Sums of squares for a spin-½ chain of period two with XZ, ZZ and X terms

Each cell n ∈ ℤ has two spins ½, with Pauli matrices (Xₙ, Yₙ, Zₙ) and (X′ₙ, Y′ₙ, Z′ₙ), and

H = Σₙ [−X′ₙZₙ₊₁ + ZₙZ′ₙ + 0.5 X′ₙ + Xₙ].

Bound the ground-state energy per cell, e, by writing H as a constant plus squares.

Bounds are rounded outwards (lower ones down, upper ones up), but values after ≈ are rounded to the nearest. Gaps come from the printed numbers, unless stated otherwise.

Term by term, e ≥ −3.5. Anticommuting terms do better: (Z₁Z′₁ + 0.5X′₁)² = 1.25 and (−X′₁Z₂ + X₂)² = 2, so e ≥ −√1.25 − √2 ≥ −2.533.

A square A†A has a nonnegative mean, and a Pauli string's lies in [−1, 1]. Write ≃ for equality once summed over translates.
A = 7 + 6X₂ − 4X′₁Z₂ − Z₁Z′₁Z₂ has A†A = 102 + 84X₂ − 56X′₁Z₂ − 14Z₁Z′₁Z₂ ≃ 102 + 84X₁ − 56X′₁Z₂ − 14Z₁Z′₁Z₂.
B = 7 + 3X′₁ + 6Z₁Z′₁ − 2X′₁Z₂ + Z₁Z′₁Z₂ has B†B = 99 + 42X′₁ + 84Z₁Z′₁ − 28X′₁Z₂ + 14Z₁Z′₁Z₂.
The summand of H is then ≃ (1/84) A†A + (1/84) B†B − 67/28, so e ≥ −67/28 ≈ −2.3929.

A better choice:
C = 6 + 3X₁ + 12X′₁ + 5X₁X′₁ − 10iZ₁Y′₁ + 4Z₁Z′₁Z₂ has C†C = 330 + 156X₁ + 174X′₁ + 132X₁X′₁ − 60Y₁Y′₁ + 240Z₁Z′₁ − 80X′₁Z₂ − 40Y₁Y′₁Z₂ + 48Z₁Z′₁Z₂.
D = 9 + 4X₁ + 5iZ₁Y′₁ + 9Z₁Z′₁ − 4X′₁Z₂ − 2X₁X′₁Z₂ has D†D = 223 + 88X₁ + 90X′₁ + 40Y₁Y′₁ + 162Z₁Z′₁ − 88X′₁Z₂ − 68X₁X′₁Z₂ + 36Y₁Y′₁Z₂ + 40Z₁Z′₁Z₂.
E = 9 + 5X₂ − 5X′₁Z₂ − 2X₂X′₂ − iZ₂Y′₂ + 2X₁X′₁Z₂ − 2Z₁Z′₁Z₂ has E†E = 144 − 20X₁ + 90X₂ − 20X′₂ + 8Y₁Y′₁ − 90X′₁Z₂ − 36X₂X′₂ − 10Y₂Y′₂ + 36X₁X′₁Z₂ − 36Z₁Z′₁Z₂ ≃ 144 + 70X₁ − 20X′₁ − 36X₁X′₁ − 2Y₁Y′₁ − 90X′₁Z₂ + 36X₁X′₁Z₂ − 36Z₁Z′₁Z₂.
The summand of H is then ≃ 0.00192 C†C + 0.00318 D†D + 0.006 E†E − 2.20674 + 0.00064 X₁ − 0.00028 X′₁ − 0.03744 X₁X′₁ + 0.02404 Z₁Z′₁ − 0.02656 X′₁Z₂ + 0.00024 X₁X′₁Z₂ − 0.03768 Y₁Y′₁Z₂ − 0.00336 Z₁Z′₁Z₂, so e ≥ −2.33698, after subtracting the sizes of the leftover strings.

Matrix-product states of bond dimension χ give e ≤ −2.23387 (χ = 2), −2.23439 (χ = 4) and −2.23440 (χ = 8 to 32). From its unrounded means, the best has ⟨C†C⟩ = 1.83, ⟨D†D⟩ = 0.66 and ⟨E†E⟩ = 2.8. With their weights these contribute 0.004 + 0.002 + 0.017 = 0.023 to its excess of about 0.103 over −2.33698, and the leftover strings the rest. The best product state found has −2.12663, which puts the correlation energy at about 0.10777. Gaps to −2.23440 below are fractions of that.

A semidefinite program finds the best squares built from all strings, of limited length, in a window of sites (ordered 1, 1′, 2, …), with leftover terms of H bounded by their size:

most factors | most sites spanned | window | strings | e ≥ | gap | time
1 | 1 | 4 | 13 | −2.399 | 153% | 0.01 s
1 | 1 | 12 | 37 | −2.389 | 143% | 0.02 s
2 | 2 | 4 | 40 | −2.2433 | 8.3% | 0.02 s
2 | 2 | 10 | 112 | −2.23536 | 0.89% | 0.6 s
2 | 3 | 6 | 100 | −2.23528 | 0.82% | 0.4 s
3 | 3 | 4 | 112 | −2.2433 | 8.3% | 0.2 s
3 | 3 | 6 | 208 | −2.23501 | 0.57% | 4 s
2 | 3 | 10 | 184 | −2.23453 | 0.12% | 6 s

So −2.23453 ≤ e ≤ −2.23440. The lower bound comes from the row (2, 3, 10), by a separate certificate that is not printed. The row (2, 3, 6) falls from −2.23528 to −2.23535 when the squares may not use Yₙ anywhere, −2.23534 without X′ₙ, −2.23534 without YₙX′ₙ, −2.23533 without Zₙ, −2.23533 without Z′ₙ, −2.23532 without Y′ₙ and −2.23531 without ZₙX′ₙ. Dropping the identity alone widens its unrounded gap by under 2%. Other strings, which it uses no more than these, were not tested.

uncertified mean | best row's optimum | trial state
X′ₙZₙ₊₁ | 0.655 | 0.655
ZₙZ′ₙ | −0.538 | −0.537
X′ₙ | −0.772 | −0.774
Xₙ | −0.655 | −0.655
XₙX′ₙ | 0.654 | 0.656
YₙY′ₙ | 0.252 | 0.252
XₙX′ₙZₙ₊₁ | −0.519 | −0.518
YₙY′ₙZₙ₊₁ | −0.163 | −0.162
ZₙZ′ₙZₙ₊₁ | 0.252 | 0.252